Interstitial ordering on the triangular lattice, with V₁, V₂, V₃ and V₄

The infinite triangular lattice consists of the integer points (x, y), with metric R² = x² + xy + y². Each site has an occupation n = 0 or 1, and H = Σ V nᵢnⱼ, counting each pair once, with couplings labelled by symmetry class. The particles model guest atoms in one gallery of a layered host, ignoring any lower symmetry of the host.

class | R² | example | pairs per site
1 | 1 | (0,0) to (1,0) | 3
2 | 3 | (0,0) to (1,1) | 3
3 | 4 | (0,0) to (2,0) | 3
4 | 7 | (0,0) to (2,1) | 6

Bound the least energy per site E₀ at each filling θ from 0 to 1/2, for (V₁, V₂, V₃, V₄) = (10, −1, 3, 4), (3, 1, −1, 1), (3, 1, 1, 1), (12, 3, 1, 1), (−20, 6, 1, 3), (−12, 3, 5, 2) and (−4, 1, 1, 1).

With spatial averages θ = ⟨n⟩ and P = ⟨nᵢnⱼ⟩, the energy per site is E = 3V₁P₁ + 3V₂P₂ + 3V₃P₃ + 6V₄P₄. An inequality that holds in every state of a small cluster can be averaged over all the cluster's symmetry images. That makes it a linear constraint on these moments in any configuration, periodic or not. Below, a, b, c, … are the values on a cluster's sites, in order, and brackets give the classes of their pairs. Coexisting domains of two structures attain the chord between their points (θ, E). Kanamori's method proves a chord to be E₀ by writing E minus the chord as a sum of nonnegative terms.

For (10, −1, 3, 4), E = 30P₁ − 3P₂ + 9P₃ + 24P₄. A search of periodic cells suggests these structures, with moments (θ, P₁, P₂, P₃, P₄):
I: the empty lattice; (0, 0, 0, 0, 0); E = 0
II: particles only where x − y ≡ 0 mod 3 (3-site √3×√3 cell); (1/3, 0, 1/3, 0, 0); E = −1
III: vacancies only where x − y ≡ 0 mod 3 (3-site √3×√3 cell); (2/3, 1/3, 2/3, 1/3, 1/3); E = 19

On the pair a (0,0), b (1,1) [in class 2], L₁ = ⟨b(1−a)⟩ = θ − P₂ ≥ 0.
Chord I–II is exact, as E + 3θ = 3L₁ + 30P₁ + 9P₃ + 24P₄ ≥ 0.
On the equilateral triangle a (3,0), b (0,1), c (1,3) [all pairs in class 4], the integer N = a+b+c has ⟨N⟩ = 3θ and ⟨N²⟩ = 3θ + 6P₄, so (N−1)(N−2) ≥ 0 gives L₂ = 1 − 3θ + 3P₄ ≥ 0.
On (0,0), (2,0), (0,2) [all pairs in class 3], (a+b+c−1)(a+b+c−2) ≥ 0 gives L₃ = 1 − 3θ + 3P₃ ≥ 0.
On (0,0), (1,0), (0,1) [all pairs in class 1], (a+b+c−1)(a+b+c−2) ≥ 0 gives L₄ = 1 − 3θ + 3P₁ ≥ 0.
Chord II–III is exact, as E − (60θ − 21) = 3L₁ + 8L₂ + 3L₃ + 10L₄ ≥ 0.

So at chemical potential μ the ground state has θ = 1/3 for −3 < μ < 60. A linear program at fixed θ also bounds E₀, starting from the range that the one-site moment leaves each term alone (Fréchet's inequalities). At the θ of II these already give E₀ ≥ −1, which it attains. The L add nothing there.

For (3, 1, −1, 1), E = 9P₁ + 3P₂ − 3P₃ + 6P₄. The candidates are:
I: θ = 0, E = 0
IV: particles only at (0,0), with periods (2,0), (0,2) (4-site 2×2 cell); (1/4, 0, 0, 1/4, 0); E = −3/4
V: particles only where y ≡ 0 mod 2 (2-site cell); (1/2, 1/6, 1/6, 1/2, 1/6); E = 3/2

On (0,0), (2,0), (0,1) [ac in class 1; bc in 2; ab in 3], (a−b+c)(a−b+c−1) ≥ 0 gives L₅ = θ + P₁ − P₂ − P₃ ≥ 0.
Chord I–IV is exact, as E + 3θ = 3L₅ + 6P₁ + 6P₂ + 6P₄ ≥ 0.
On a (1,0), b (2,0), c (−1,1), d (0,3) [ab in 1; ac in 2; ad, bc, bd, cd in 4], N = a+b+c+d has ⟨N⟩ = 4θ and ⟨N²⟩ = 4θ + 2P₁ + 2P₂ + 8P₄, so (N−1)(N−2) ≥ 0 gives L₆ = 1 − 4θ + P₁ + P₂ + 4P₄ ≥ 0.
On the centred triangle a (1,−1), b (−1,0), c (0,0), d (0,1) [ac, bc, cd in 1; ab, ad, bd in 2], N = a+b+c+d has ⟨N⟩ = 4θ and ⟨N²⟩ = 4θ + 6P₁ + 6P₂, so (N−1)(N−2) ≥ 0 gives L₇ = 1 − 4θ + 3P₁ + 3P₂ ≥ 0.
Chord IV–V is exact, as E − (9θ − 3) = 3L₅ + (3/2)L₆ + (3/2)L₇ ≥ 0.
So θ = 1/4 for −3 < μ < 9. At θ = 1/2 the linear program's bound, with Fréchet's inequalities always kept, drops from 3/2 to 5/4 without L₇. No other single L matters there.

For (3, 1, 1, 1), E = 9P₁ + 3P₂ + 3P₃ + 6P₄. The candidates are:
I: θ = 0, E = 0
VI: particles only at (0,0), with periods (3,0), (0,3) (9-site 3×3 cell); (1/9, 0, 0, 0, 0); E = 0
VII: particles only at (0,0), (1,1), with periods (3,0), (0,3) (9-site 3×3 cell); (2/9, 0, 1/9, 0, 0); E = 1/3
II: θ = 1/3, E = 1
VIII: particles only at (0,0), (2,0), (1,1), (2,2), with periods (3,0), (0,3) (9-site 3×3 cell); (4/9, 1/9, 1/3, 1/9, 1/9); E = 3
IX: particles only where x − y ≡ 0, 1, 4 mod 6 (6-site cell); (1/2, 1/6, 7/18, 1/6, 1/6); E = 25/6

Chord I–VI is exact, as E = 9P₁ + 3P₂ + 3P₃ + 6P₄ ≥ 0.
On a (2,−1), b (0,0), c (1,0), d (2,0), e (−1,1), f (0,1), g (1,1), k (0,2), l (1,2) [ac, ad, bc, be, bf, cd, cf, cg, dg, ef, fg, fk, gk, gl, kl in 1; ab, ag, bg, ce, ck, df, dl, ek, fl in 2; af, bd, bk, cl, dk, eg in 3; ae, ak, al, bl, de, el in 4], N = a+b+c+d+e+f+g+k+l has ⟨N⟩ = 9θ and ⟨N²⟩ = 9θ + 30P₁ + 18P₂ + 12P₃ + 12P₄, so (N−1)(N−2) ≥ 0 gives L₈ = 1 − 9θ + 15P₁ + 9P₂ + 6P₃ + 6P₄ ≥ 0.
Chord VI–VII is exact, as E − (3θ − 1/3) = (1/3)L₈ + 4P₁ + P₃ + 4P₄ ≥ 0.
On a (2,0), b (3,0), c (0,1), d (1,1), e (0,2), f (1,3) [ab, ad, cd, ce, de in 1; ac, bd, ef in 2; ae, df in 3; af, bc, be, bf, cf in 4], N = a+b+c+d+e+f has ⟨N⟩ = 6θ and ⟨N²⟩ = 6θ + 10P₁ + 6P₂ + 4P₃ + 10P₄, so (N−1)(N−2) ≥ 0 gives L₉ = 1 − 6θ + 5P₁ + 3P₂ + 2P₃ + 5P₄ ≥ 0.
Chord VII–II is exact, as E − (6θ − 1) = L₉ + 4P₁ + P₃ + P₄ ≥ 0.
On a (2,−1), b (0,0), c (2,0), d (−1,1), e (0,2), f (1,2) [ac, bd, ef in 1; ab, cf, de in 2; bc, be, ce in 3; ad, ae, af, bf, cd, df in 4], N = a+b+c+d+e+f has ⟨N⟩ = 6θ and ⟨N²⟩ = 6θ + 6P₁ + 6P₂ + 6P₃ + 12P₄, so (N−2)(N−3) ≥ 0 gives L₁₀ = 1 − 4θ + P₁ + P₂ + P₃ + 2P₄ ≥ 0.
Chord II–VIII is exact, as E − (18θ − 5) = 2L₄ + 3L₁₀ ≥ 0.
On a (2,−1), b (0,0), c (1,0), d (2,0), e (0,1), f (1,1), g (2,1), k (0,2), l (1,2) [ac, ad, bc, be, cd, ce, cf, df, dg, ef, ek, fg, fk, fl, gl, kl in 1; ab, af, bf, cg, ck, de, dl, el, gk in 2; ae, ag, bd, bk, cl, dk, eg in 3; ak, al, bg, bl in 4], N = a+b+c+d+e+f+g+k+l has ⟨N⟩ = 9θ and ⟨N²⟩ = 9θ + 32P₁ + 18P₂ + 14P₃ + 8P₄, so (N−4)(N−5) ≥ 0 gives L₁₁ = 10 − 36θ + 16P₁ + 9P₂ + 7P₃ + 4P₄ ≥ 0.
Chord VIII–IX is exact, as E − (21θ − 19/3) = (14/9)L₂ + (2/9)L₃ + (11/9)L₄ + (1/3)L₁₁ ≥ 0.
So θ = 1/9 for 0 < μ < 3, θ = 2/9 for 3 < μ < 6, θ = 1/3 for 6 < μ < 18 and θ = 4/9 for 18 < μ < 21.

For (12, 3, 1, 1), E = 36P₁ + 9P₂ + 3P₃ + 6P₄. The candidates are:
I: θ = 0, E = 0
VI: θ = 1/9, E = 0
X: particles only at (0,0), (2,0), with periods (2,2), (−2,4) (12-site 2√3×2√3 cell); (1/6, 0, 0, 1/12, 0); E = 1/4
IV: θ = 1/4, E = 3/4
II: θ = 1/3, E = 3
V: θ = 1/2, E = 10

Chord I–VI is exact, as E = 36P₁ + 9P₂ + 3P₃ + 6P₄ ≥ 0.
Chord VI–X is exact, as E − ((9/2)θ − 1/2) = (1/2)L₈ + (57/2)P₁ + (9/2)P₂ + 3P₄ ≥ 0.
On a (2,−1), b (−1,0), c (0,0), d (1,0), e (−1,1), f (0,1), g (1,1), k (0,2) [ad, bc, be, cd, ce, cf, df, dg, ef, fg, fk, gk in 1; ac, ag, bf, cg, de, dk, ek in 2; af, bd, ck, eg in 3; ab, ae, ak, bg, bk in 4], N = a+b+c+d+e+f+g+k has ⟨N⟩ = 8θ and ⟨N²⟩ = 8θ + 24P₁ + 14P₂ + 8P₃ + 10P₄, so (N−1)(N−2) ≥ 0 gives L₁₂ = 1 − 8θ + 12P₁ + 7P₂ + 4P₃ + 5P₄ ≥ 0.
Chord X–IV is exact, as E − (6θ − 3/4) = (3/4)L₁₂ + 27P₁ + (15/4)P₂ + (9/4)P₄ ≥ 0.
On a (0,0), b (1,0), c (2,0), d (0,1), e (1,1) [ab, ad, bc, bd, be, ce, de in 1; ae, cd in 2; ac in 3], N = a+b+c+d+e has ⟨N⟩ = 5θ and ⟨N²⟩ = 5θ + 14P₁ + 4P₂ + 2P₃, so (N−1)(N−2) ≥ 0 gives L₁₃ = 1 − 5θ + 7P₁ + 2P₂ + P₃ ≥ 0.
Chord IV–II is exact, as E − (27θ − 6) = (3/2)L₅ + (3/2)L₆ + (9/2)L₁₃ + (3/2)P₁ ≥ 0.
On the rhombus a (0,0), b (1,0), c (0,1), d (1,1) [ab, ac, bc, bd, cd in 1; ad in 2], N = a+b+c+d has ⟨N⟩ = 4θ and ⟨N²⟩ = 4θ + 10P₁ + 2P₂, so (N−1)(N−2) ≥ 0 gives L₁₄ = 1 − 4θ + 5P₁ + P₂ ≥ 0.
On a (2,−1), b (0,0), c (1,0), d (2,0), e (0,1), f (1,1), g (2,1), k (0,2), l (1,2), add these lines, whose means follow the arrows:
  −2(a + b) − 4(d + e + g + k) − 5(c + l) − 8f → −38θ
  4fl + 3(cf + df + ef + fg + fk) + 2(cd + ce + gl + kl) + ac + ad + bc + be + dg + ek → 33P₁
  af + bf + cg + ck + de + dl + el + gk → 8P₂
  cl + dk + eg → 3P₃
  ak + al + bg + bl → 4P₄
Over 2⁹ states the least sum is −10, so L₁₅ = 10 − 38θ + 33P₁ + 8P₂ + 3P₃ + 4P₄ ≥ 0.
Chord II–V is exact, as E − (42θ − 11) = (1/2)L₆ + (1/2)L₁₄ + L₁₅ ≥ 0.
So θ = 1/9 for 0 < μ < 9/2, θ = 1/6 for 9/2 < μ < 6, θ = 1/4 for 6 < μ < 27 and θ = 1/3 for 27 < μ < 42. At θ = 1/2 the linear program's bound drops from 10 to 69/7 without L₁₅. No other single L matters there.

For (−20, 6, 1, 3), E = −60P₁ + 18P₂ + 3P₃ + 18P₄. The candidates are:
I: θ = 0, E = 0
XI: particles only where y ≡ 0, 1 mod 5 (5-site cell); (2/5, 4/15, 2/15, 2/15, 1/15); E = −12
XII: particles only where y ≡ 0, 1, 2 mod 6 (6-site cell); (1/2, 7/18, 5/18, 5/18, 1/6); E = −29/2

On (0,0), (1,0), (2,0) [ab, bc in 1; ac in 3], (a−b+c)(a−b+c−1) ≥ 0 gives L₁₆ = θ − 2P₁ + P₃ ≥ 0.
On (0,0), (1,0), (1,1) [ab, bc in 1; ac in 2], (a−b+c)(a−b+c−1) ≥ 0 gives L₁₇ = θ − 2P₁ + P₂ ≥ 0.
On the sites of L₇, N = a+b−c+d has ⟨N⟩ = 2θ and ⟨N²⟩ = 4θ − 6P₁ + 6P₂, so N(N−1) ≥ 0 gives L₁₈ = θ − 3P₁ + 3P₂ ≥ 0.
On a (0,−1), b (1,−1), c (0,0), d (1,0), e (2,0), f (0,1), g (1,1), k (2,1), l (−1,2), add:
  2d + c + f + g → 5θ
  −(ac + bd + cd + cf + de + dg + fg + fl + gk) → −9P₁
  cg → P₂
  −dl → −P₃
  ae + al + bk + bl + el + kl → 6P₄
Over 2⁹ states the least sum is 0, so L₁₉ = 5θ − 9P₁ + P₂ − P₃ + 6P₄ ≥ 0.
Chord I–XI is exact, as E + 30θ = 6L₁₆ + 6L₁₇ + 3L₁₈ + 3L₁₉ ≥ 0.
Chord XI–XII is exact, as E − (−25θ − 2) = 2L₂ + 5L₁₆ + 16L₁₇ + 2L₁₉ ≥ 0.
So θ = 2/5 for −30 < μ < −25. At θ = 1/2 the linear program's bound drops from −29/2 to −237/16 without L₂, −31/2 without L₁₆, −16 without L₁₇ and −33/2 without L₁₉. No other single L matters there.

For (−12, 3, 5, 2), E = −36P₁ + 9P₂ + 15P₃ + 12P₄. The candidates are:
I: θ = 0, E = 0
XIII: particles only at (0,−1), (1,−1), (−1,0), (0,0), (1,0), (−1,1), (0,1), with periods (5,0), (0,5) (25-site 5×5 cell); (7/25, 4/25, 2/25, 1/25, 0); E = −111/25
XIV: particles only where 4x − y ≡ 0, 1, 2, 5, 6, 17, 18 mod 21 (21-site √21×√21 cell); (1/3, 4/21, 2/21, 1/21, 1/42); E = −5
XI: θ = 2/5, E = −28/5
XV: particles only where y ≡ 0, 1 mod 4 (4-site cell); (1/2, 1/3, 1/6, 1/6, 1/6); E = −6

On a (1,−1), b (0,0), c (1,0), d (2,0), e (−1,1), f (0,1), g (1,1), k (0,2), add:
  2(c + f) + b + g → 6θ
  −(ab + ac + bc + be + bf + cd + cg + dg + ef + fg + fk + gk) − 2cf → −14P₁
  af + ce + ck + df → 4P₂
  ae + ag + bd + bk + dk + eg → 6P₃
Over 2⁸ states the least sum is 0, so L₂₀ = 3θ − 7P₁ + 2P₂ + 3P₃ ≥ 0.
Chord I–XIII is exact, as E + (111/7)θ = (13/7)L₁₆ + (1/7)L₁₉ + (31/7)L₂₀ + (78/7)P₄ ≥ 0.
On a (0,0), b (1,0), c (2,0), d (0,2) [ab, bc in 1; bd in 2; ac, ad, cd in 3], N = a−b+c+d has ⟨N⟩ = 2θ and ⟨N²⟩ = 4θ − 4P₁ − 2P₂ + 6P₃, so N(N−1) ≥ 0 gives L₂₁ = θ − 2P₁ − P₂ + 3P₃ ≥ 0.
On a (1,−1), b (2,−1), c (0,0), d (1,0), e (2,0), f (3,0), g (−1,1), k (0,1), l (1,1), m (2,1), o (−1,2), p (0,2), r (1,2), s (0,3), add:
  6(d + k) + 4(e + p) + 2l − 2(b + m + o + r) − 3(a + g) → 8θ
  ab + em + go + pr − (ac + bd + cd + cg + ck + fm + ko + lm + lr + rs) − 2(be + el + lp + op) − 3(de + dl + kl + kp) − 4(ad + dk + gk) − 6(ef + ps) → −50P₁
  2(bf + dp + ek + fl + ls + os) + ak + bc + bl + co + dg + lo − (dm + er + kr + mp) → 14P₂
  4ag + 3(fr + ms) + 2(al + bm + gl + or) + ce + cp + dr + km − (bk + do) − 4ep → 16P₃
  4(af + es + fp + gs) + 2(ao + bg + bp + eo) + am + ap + br + cm + cr + eg + gr + mo → 32P₄
  2(ar + gm) − 4fs → 0, in a further class 5, with R² = 9
Over 2¹⁴ states the least sum is −4, so L₂₂ = 2 + 4θ − 25P₁ + 7P₂ + 8P₃ + 16P₄ ≥ 0.
Chord XIII–XIV is exact, as E − (−(21/2)θ − 3/2) = (9/4)L₂₀ + (3/4)L₂₁ + (3/4)L₂₂ ≥ 0.
On (1,0), (−4,1), (0,2) [ac in 2; ab, bc in a further class 10, with R² = 21], (a−b+c)(a−b+c−1) ≥ 0 gives θ + P₂ − 2P₁₀ ≥ 0. On the rhombus a (1,−1), b (3,0), c (−2,1), d (0,2) [ab, ac, ad, bd, cd in 4; bc in 10], N = a+b+c+d has ⟨N⟩ = 4θ and ⟨N²⟩ = 4θ + 10P₄ + 2P₁₀, so (N−1)(N−2) ≥ 0 gives 1 − 4θ + 5P₄ + P₁₀ ≥ 0. Adding these two with weights 1 and 2 cancels P₁₀ and leaves L₂₃ = 2 − 7θ + P₂ + 10P₄ ≥ 0.
Chord XIV–XI is exact, as E − (−9θ − 2) = (10/3)L₁₆ + 3L₂₀ + (1/3)L₂₂ + (2/3)L₂₃ ≥ 0.
Chord XI–XV is exact, as E − (−4θ − 4) = 4L₂ + 6L₁₆ + L₁₈ + 3L₂₀ ≥ 0.
So θ = 7/25 for −111/7 < μ < −21/2, θ = 1/3 for −21/2 < μ < −9 and θ = 2/5 for −9 < μ < −4. At θ = 1/2 the linear program's bound drops from −6 to −144/23 without L₂ and −961/154 without L₁₆. No other single L matters there.

For (−4, 1, 1, 1), E = −12P₁ + 3P₂ + 3P₃ + 6P₄. The candidates are:
I: θ = 0, E = 0
XIII: θ = 7/25, E = −39/25
XI: θ = 2/5, E = −2
XV: θ = 1/2, E = −2

On a (1,−1), b (−2,0), c (0,0), d (0,1) [ac, cd in 1; ad in 2; bc in 3; ab, bd in 4], N = a+b−c+d has ⟨N⟩ = 2θ and ⟨N²⟩ = 4θ − 4P₁ + 2P₂ − 2P₃ + 4P₄, so N(N−1) ≥ 0 gives L₂₄ = θ − 2P₁ + P₂ − P₃ + 2P₄ ≥ 0.
Chord I–XIII is exact, as E + (39/7)θ = (12/7)L₁₆ + (6/7)L₂₀ + (9/7)L₂₄ + (24/7)P₄ ≥ 0.
Chord XIII–XI is exact, as E − (−(11/3)θ − 8/15) = (4/3)L₁₆ + (2/15)L₂₀ + (4/15)L₂₂ + (13/15)L₂₄ ≥ 0.
Chord XI–XV is exact, as E + 2 = 2L₂ + 3L₁₆ + 3L₁₇ ≥ 0.
So θ = 7/25 for −39/7 < μ < −11/3 and θ = 2/5 for −11/3 < μ < 0.

The searches whose results were kept took 1 s.